Boundary terms in a cluster bound for the t–J model on the Lieb lattice at n = 1/2

Spin-½ electrons move on an infinite two-dimensional lattice with sites A, B and C in each cell, and the operators c are projected so that no site is doubly occupied. Each cell's bonds, with the far end's cell offset in brackets, are A–B, A–C, B–A(1,0), C–A(0,1). Coordination numbers are 4 for A, and 2 for B and C.

  H = Σ_bonds [−t T_ij + J(S_i·S_j − (1/4) n_i n_j)],

with T_ij = Σ_σ (c†_iσ c_jσ + h.c.), n_i = n_i↑ + n_i↓ and S_i the spin at i. Here t = 1 and J = 1.5. There are n = 1/2 electrons per site, or 3/2 per cell, and e is the ground-state energy per site.

Take the cluster A01 B01 A10 C10 A11 B11 C11 A12, with sites numbered 1 to 8 in that order. Sites are named by position, so B10 is site B of cell (1,0). Which equalities between the means of equivalent operators raise its lower bound on e most, starting from equal weights?

Bounds are rounded outwards (lower ones down, upper ones up). Gaps and percentages come from the printed numbers.

Averaging a ground state over the lattice's symmetries keeps its energy and gives equivalent terms equal means. The equivalent sites are B ~ C. So if a cluster operator h has the same total coefficient, for each type of term, as one cell of H − μ Σ n_i, then 3e − 1.5μ = ⟨h⟩, which is at least the lowest level λ of h over all sectors of particle number and Sᶻ. Each bound has its own best μ, and a cluster's means refer to a mixture of the lowest states of h with the right density. The cluster has the bonds 12 25 34 45 56 57 78. Equal weights give
  h = −(4/7)(T_12 + T_25 + T_34 + T_45 + T_56 + T_57 + T_78) + (6/7)(S_1·S_2 + S_2·S_5 + S_3·S_4 + S_4·S_5 + S_5·S_6 + S_5·S_7 + S_7·S_8) − (3/14)(n_1 n_2 + n_2 n_5 + n_3 n_4 + n_4 n_5 + n_5 n_6 + n_5 n_7 + n_7 n_8) − μ[0.25(n_1 + n_3 + n_5 + n_8) + 0.5(n_2 + n_4 + n_6 + n_7)],
and e ≥ −1.1222 at μ ≈ −0.92. The largest sector has 560 states. Some of the means that should agree are (uncertified)
  T_12 0.822, T_25 0.384, T_34 0.822, T_45 0.384, T_56 0.554;
  S_1·S_2 −0.078, S_2·S_5 −0.161, S_3·S_4 −0.078, S_4·S_5 −0.161, S_5·S_6 −0.037;
  n_1 n_2 0.129, n_2 n_5 0.376, n_3 n_4 0.129, n_4 n_5 0.376, n_5 n_6 0.050;
  n_1 0.533, n_3 0.533, n_5 0.709;
  n_2 0.560, n_4 0.560, n_6 0.166.

Upper bounds come from trial states. Uncorrelated sites, filled at random, have energy −0.125. A Fermi sea with one fixed spin direction on each site in a doubled cell (a net spin of 0.08 per site, densities that differ by up to 0.76 on equivalent sites) gives e ≤ −0.6995. Separate strips holding 15/16 of the bonds, in matrix-product states of bond dimension 120, give e ≤ −0.8859. A gap is the distance from a lower bound to −0.8859, relative to the energy −0.125 + 0.8859 = 0.7609 gained over the uncorrelated sites.

If operators F and G are equivalent in the lattice, a multiple of F − G may be added to h, and the best one forces ⟨F⟩ = ⟨G⟩. Below, operators are averaged over the permutations generated by (3 8)(4 7). For the five types of operator whose means disagree most, among simple ones on up to three orbitals, imposing just the most violated relation gives
  T_12 − T_45, with mean 0.438: e ≥ −1.1037;
  n_4 − n_6, with mean 0.394: e ≥ −1.0965;
  n_5 T_12 − n_3 T_45, with mean 0.339: e ≥ −1.1063;
  n_4 n_5 − n_5 n_6, with mean 0.326: e ≥ −1.0952;
  n_4 T_12 − n_6 T_34, with mean 0.325: e ≥ −1.1042.
Each step below makes such trials and keeps the best, reoptimizing all coefficients. An arrow is a translation, and ~ another symmetry.
step | F | G | their sites | ⟨F⟩, ⟨G⟩ before | both after | lower bound | its rise as a share of the starting gap
1 | n_4 n_5 | n_5 n_6 | C10 A11 ~ A11 B11 | 0.376, 0.050 | 0.272 | −1.0952 | 11%
2 | n_2 n_5 | n_3 n_4 | B01 A11 ~ A10 C10 | 0.329, 0.085 | 0.202 | −1.0801 | 6.4%
3 | T_46 | T_24 | C10 B11 ~ B01 C10 | 0.460, 0.142 | 0.242 | −1.0720 | 3.4%
4 | T_34 | T_56 | A10 C10 ~ A11 B11 | 0.757, 0.431 | 0.562 | −1.0505 | 9.1%
5 | n_3 T_26 | n_1 T_47 | A10 B01 B11 ~ A01 C10 C11 | 0.331, 0.073 | 0.206 | −1.0476 | 1.2%
6 | T_12 | T_25 | A01 B01 ~ B01 A11 | 0.756, 0.473 | 0.560 | −1.0394 | 3.5%
7 | n_5 T_26 | n_5 T_47 | A11 B01 B11 ~ A11 C10 C11 | 0.299, 0.196 | 0.301 | −1.0368 | 1.1%
8 | T_25 | T_45 | B01 A11 ~ C10 A11 | 0.578, 0.461 | 0.501 | −1.0353 | 0.6%
9 | n_5 T_34 | n_1 T_25 | A11 A10 C10 ~ A01 B01 A11 | 0.347, 0.258 | 0.322 | −1.0343 | 0.4%

At step 4 the largest mismatch, 0.434 between T_16 and T_37, would have gained 0.0058, against 0.0215 for the one kept. Steps 3, 5, 7 and 9 bring in operators that h did not contain. Rounded to three decimals, the final certificate, at μ = −1.087, adds to h
  0.549(n_4 n_5 − n_5 n_6) + 0.145(n_2 n_5 − n_3 n_4) + 0.187(T_46 − T_24) + 0.247(T_34 − T_56) + 0.01(n_3 T_26 − n_1 T_47) + 0.197(T_12 − T_25) + 0.106(n_5 T_26 − n_5 T_47) + 0.139(T_25 − T_45) + 0.067(n_5 T_34 − n_1 T_25).
With 0, 1, 2, … electrons the lowest levels are about 0.00, −1.01, −1.465, −1.469, −1.473, −1.472, −1.468, −1.448, −1.09. The proved minimum gives e ≥ [−1.4728 − 1.087 × 1.5]/3 ≥ −1.0345. A separate certificate, not shown, has less rounded coefficients, and its own minimum over all particle numbers gives −1.0343.

Optimizing the weights of H's terms imposes 16 relations and gives −1.0307. Whole families, with S_ij = ½ c†_i σ c_j + h.c. (σ being the Pauli matrices), add to that:
family | more relations | lower bound | share of that gap closed
+ S_k·S_ij | 52 | −1.0266 | 2.8%
+ n_k T_ij | 52 | −1.0281 | 1.8%
+ T_ij | 6 | −1.0287 | 1.4%
+ n_k S_i·S_j | 52 | −1.0294 | 0.9%
+ S_i·S_j | 6 | −1.0302 | 0.3%
+ n_k n_i n_j | 17 | −1.0305 | 0.1%
+ the families on up to two orbitals together | 18 | −1.0282 | 1.7%
The single families' largest mismatches at the optimized weights are S_2·S_47 −0.037 against S_6·S_47 −0.061; n_5 T_36 0.053 against n_5 T_14 −0.031; T_36 0.127 against T_14 −0.005; n_3 S_1·S_6 0.019 against n_1 S_3·S_7 0.012; S_1·S_6 0.032 against S_3·S_7 0.019; n_3 n_6 n_8 0.145 against n_2 n_3 n_8 0.123.
The family n_i n_j, with six relations, gains next to nothing alone and has no row.

The gap 0.1423 of the bound −1.0282 splits among the terms of H by the difference of their uncertified means:
term | coefficient per site | mean in the bound | in the best trial state | part of the gap
T_ij | −4/3 | 0.533 | 0.446 | 0.116
S_i·S_j | 2 | −0.103 | −0.087 | 0.032
n_i n_j | −0.5 | 0.223 | 0.234 | −0.006

Result: −1.0266 ≤ e ≤ −0.8859, a gap of 18%. The lower bound comes from adding the family S_k·S_ij, by a separate certificate that is not shown. The best mean-field energy found, −0.6995, is too high by 0.1864 to 0.3271.